Delsarte–Yudin bounds for 16 particles on the sphere S⁵ with the Hertzian repulsion max(0, 1 − r/1.7)^(5/2)

N = 16 classical particles lie on the unit sphere in ℝ⁶, and r is the chord between two. The energy E sums max(0, 1 − r/1.7)^(5/2) over all 120 pairs, and E₀ is its minimum. Particles may coincide.

Bounds are rounded outwards (lower ones down, upper ones up). Gaps and the slack on the trial come from the printed bounds, and shares of the slack are rounded so that they add up.

Write max(0, 1 − r/1.7)^(5/2) as f(t), with t = x·y = 1 − r²/2. The zonal polynomials of S⁵ are P₁ = t, P₂ = (6t² − 1)/5, P₃ = (8t³ − 3t)/5, P₄ = (80t⁴ − 48t² + 3)/35, P₅ = (24t⁵ − 20t³ + 3t)/7, … By the addition theorem, each structure factor S_k = 1 + (1/8) Σ_pairs P_k(t) is a sum of squares. For h = Σ c_k P_k,
E = 128 c₀ − 8 h(1) + Σ_pairs (f − h) + 8 Σ_(k≥1) c_k S_k,
so E₀ ≥ 128 c₀ − 8 h(1) if h ≤ f and c₁, c₂, … ≥ 0. Numerically f = 0.0434 + 0.139 P₁ + 0.187 P₂ + 0.142 P₃ + 0.0827 P₄ + 0.0581 P₅ + 0.0455 P₆ + 0.0325 P₇ + 0.0267 P₈ + … No coefficient with 1 ≤ k ≤ 20 is below −10⁻⁵.

Linear programs find h, and interval arithmetic proves h ≤ f. The dual optimum (uncertified) gives a particle w partners at each contact point t, and its first negative S_k shows the least degree worth trying next.
degree | t (w) with w ≥ 0.01 | f(t) | lower bound | next S_k ≤ −0.002 (k ≤ 14) | seconds
1 | −0.067 (15) | 0.007 | 0.89 | S₂ = −1.9 | 0.04
2 | −1 (1.6), 0.048 (13.4) | 0, 0.015 | 1.641 | S₃ = −1.0 | 0.08
3 | −0.667 (3.4), 0.111 (11.6) | 0, 0.022 | 2.0000 | – | 0.04

The best of 300 descents has, numerically, the same distances around every particle. Its pairs lie at t = −0.801 (×16), −0.361 (×8), 0 (×64), 0.162 (×16), 0.319 (×16), where f = 0, 0.0001475, 0.01159, 0.02778, 0.05509 (at the unrounded t). Its S_k start 0, 0.0028, 0, 2.0, 1.2, 0.58, 1.1, 0.98. Its verified energy gives 2.0000 ≤ E₀ ≤ 2.0687. Relative to the upper bound, the gap is 57% at degree 1, 21% at 2 and 3.3% at 3.

A short certificate is exactly
h = 0.03582 + 0.1086 P₁ + 0.1222 P₂ + 0.0567 P₃,
with h ≤ f proved on 20 subintervals. It has h(1) = 0.32332 against f(1) = 1, so E₀ ≥ 1.9984. Its slack on the trial is 0.0703. From unrounded values, S₂ supplies 4.0% of that. The table shares out the rest, assigning the trial's pairs to the nearest local minimum of f − h.
t | P₁, P₂, P₃ | f | h | pairs | share of slack
−0.666 | −0.666, 0.332, −0.073 | 0 | −0.00005 | 24 | 30.0%
0.112 | 0.112, −0.185, −0.065 | 0.02170 | 0.02170 | 96 | 66.0%

The same h gives E₀ ≥ 0.01791N² − 0.16166N for every N.
N | lower | upper
14 | 1.2471 | 1.3281
15 | 1.6048 | 1.6619
16 | 1.9984 | 2.0687
17 | 2.4277 | 2.5156
18 | 2.8929 | 2.9737